Band gap of a local-pseudopotential model of virtual-crystal AlAs0.2P0.8 in the zincblende structure

The lattice is face-centred cubic (F4̄3m), with a = 5.50 Å. In conventional axes, a primitive cell has Al at (0, 0, 0), and As0.2P0.8 at (1/4, 1/4, 1/4). Reciprocal vectors G = (h, j, l) have integer entries that are all even or all odd, and a position τ has phase G·τ = 2π(hτ₁ + jτ₂ + lτ₃).

In eV, an electron has H = 4.97 |k + G|² + V, where |G|² = h² + j² + l², with no spin–orbit coupling and no cutoff on G. V(G) is the mean of w exp(−iG·τ) over the two atoms' positions τ. The model's form factors w vanish except at these G and their images under symmetry:

G | G² | w of Al | w of As0.2P0.8
(1, 1, 1) | 3 | −1.28 | −4.49
(2, 0, 0) | 4 | −0.89 | −2.96
(2, 2, 0) | 8 | 0.87 | 0.14
(3, 1, 1) | 11 | 1.2 | 0.93

The lowest four bands Eₙ(k) are filled. Bound the gap Δ = min E₅(k) − max E₄(k) over the whole zone.

Bounds on V, |k| and the bands are rounded outwards (lower ones down, upper ones up), and scaled squared distances up. Unless stated otherwise, percentages and bounds on Δ come from the printed numbers.

Each species' structure factor gives the Fourier coefficients:

G | count | Σ exp(−iG·τ), Al | Σ exp(−iG·τ), As0.2P0.8 | V(G)
(1, 1, 1) | 8 | 1 | i | −0.64 − 2.245i
(2, 0, 0) | 6 | 1 | −1 | 1.035
(2, 2, 0) | 12 | 1 | 1 | 0.505
(3, 1, 1) | 24 | 1 | −i | 0.6 − 0.465i

With their counts, the sizes add up to about 49.2, and subdividing the cell proves V ≥ −19. Symmetry and time reversal leave 1/48 of the zone, a polyhedron with corners Γ = (0, 0, 0), L = (1/2, 1/2, 1/2), X = (1, 0, 0), U = (1, 1/4, 1/4), K = (3/4, 3/4, 0) and W = (1, 1/2, 0). There |k| ≤ 1.119, so beyond a cutoff H ≥ d(G) = 4.97(|G| − 1.119)² − 19. Once every d exceeds 15, the Ritz matrix minus Σ V|G⟩⟨G|V/(d − 15) over omitted waves (Schur) is a lower matrix, whose levels below 15 eV are lower bounds. Where a coarse search puts the edges, the two matrices give:

waves | next G² | least d | E₄ at Γ | E₅ at X
27 | 11 | 5 | ≤ 9.05, no lower bound | ≤ 11.68, no lower bound
59 | 16 | 22 | [8.37, 8.74] | [10.56, 11.18]
137 | 27 | 64 | [8.627, 8.650] | [11.034, 11.060]
283 | 43 | 128 | [8.64078, 8.64092] | [11.04536, 11.04565]

With 283 waves, the main points of the zone have these levels.

k | levels for V = 0 | lower bands, roughly | E₄ | E₅
Γ | 0, 14.91 (×8) | −3.8, 8.6, 8.6 | [8.64, 8.65] | [12.22, 12.23]
L | 3.73 (×2), 13.67 (×6) | −2.3, 3.1, 7.8 | [7.77, 7.78] | [11.78, 11.79]
X | 4.97 (×2), 9.94 (×4) | −1.8, 3.3, 6.4 | [6.39, 6.40] | [11.04, 11.05]
W | 6.21 (×4), 16.15 (×4) | −1.8, 3.7, 5.3 | [5.82, 5.83] | [13.97, 13.99]
U | 5.59 (×3), 10.56 (×2) | −1.8, 3.6, 5.1 | [6.78, 6.79] | [11.71, 11.72]

In between, H(k) − 4.97|k|² is affine in k. So on a tetrahedron, the top Ritz value in the centre's four valence states is convex, and its corner values bound E₄ from above. For E₅, add to the lower matrix a large multiple of the projector on the centre's four lowest states. That has rank four, so the least eigenvalue μ is still at most E₅. For any point c, μ − 4.97|k − c|² is concave in k, so its least value at the corners bounds the whole cell. With rounded entries, twelve tetrahedra give E₅ ≥ 10.30:

corners (worst 6 cells) | μ there | c | 4.97 × squared distance to c | least difference
(1/2, 1/4, 0), X, U, W | 12.90, 10.30, 11.26, 13.79 | X | 1.56, 0, 0.63, 1.25 | 10.30
(1/2, 0, 0), X, (1/2, 1/8, 1/8), (1/2, 1/4, 0) | 11.85, 10.41, 12.34, 12.79 | X | 1.25, 0, 1.40, 1.56 | 10.41
(1/2, 1/4, 0), L, U, W | 12.83, 10.67, 11.20, 13.45 | (0.68, 0.41, 0.41) | 1.13, 0.25, 0.77, 1.39 | 10.42
(1/2, 1/8, 1/8), X, U, (1/2, 1/4, 0) | 12.32, 10.43, 11.49, 12.79 | X | 1.40, 0, 0.63, 1.56 | 10.43
(1/2, 1/4, 0), L, K, W | 12.83, 10.67, 11.29, 13.41 | (0.58, 0.58, 0.33) | 1.12, 0.21, 0.83, 1.45 | 10.46
(1/2, 1/8, 1/8), L, U, (1/2, 1/4, 0) | 12.33, 10.87, 11.28, 12.74 | (0.7, 0.4, 0.4) | 0.96, 0.30, 0.68, 1.11 | 10.57

Conversely, E₄ ≥ 8.64078 at Γ and E₅ ≤ 11.04565 at X, so Δ ≤ 2.40487. The slack is the distance to that, as a share of its size. Now bisect the worst cell repeatedly, each half keeping its parent's bound if that is better. Here the corner values and distances aren't rounded.

tetrahedra | max E₄ ≤ | min E₅ ≥ | Δ ≥ | slack | time
3 + 3 | 13.04 | 9.43 | −3.61 | 250% | 0.8 s
12 + 12 | 10.26 | 10.30 | 0.04 | 98% | 4.2 s
50 + 50 | 8.81 | 10.96 | 2.15 | 11% | 21 s
200 + 200 | 8.6439 | 11.0453 | 2.4014 | 0.14% | 91 s
600 + 200 | 8.64092 | 11.04533 | 2.40441 | 0.019% | 120 s

So 2.40441 ≤ Δ ≤ 2.40487 eV in this model. Before rounding, the cutoff's uncertainty in the two levels behind the upper bound makes up 92% of this interval. Discarding the cells whose bounds rule them out puts the maximum within 0.074 of Γ and the minimum within 0.064 of X, up to symmetry, so the gap is indirect. The direct gap at Γ is at least 12.22465 − 8.64092 = 3.58373.

Measured from E₄ at Γ, band 5 at three of these points depends on the form factors as follows.

w set to 0 at | L | X | U
no shell | [3.13, 3.15] | [2.39, 2.41] | [3.06, 3.08]
G² = 3 | [0.12, 0.13] | [−3.98, −3.97] | [−2.66, −2.65]
G² = 4 | [1.74, 1.75] | [0.43, 0.44] | [1.79, 1.80]
G² = 8 | [2.46, 2.47] | [2.30, 2.31] | [2.91, 2.92]
G² = 11 | [1.33, 1.34] | [0.95, 0.96] | [1.72, 1.73]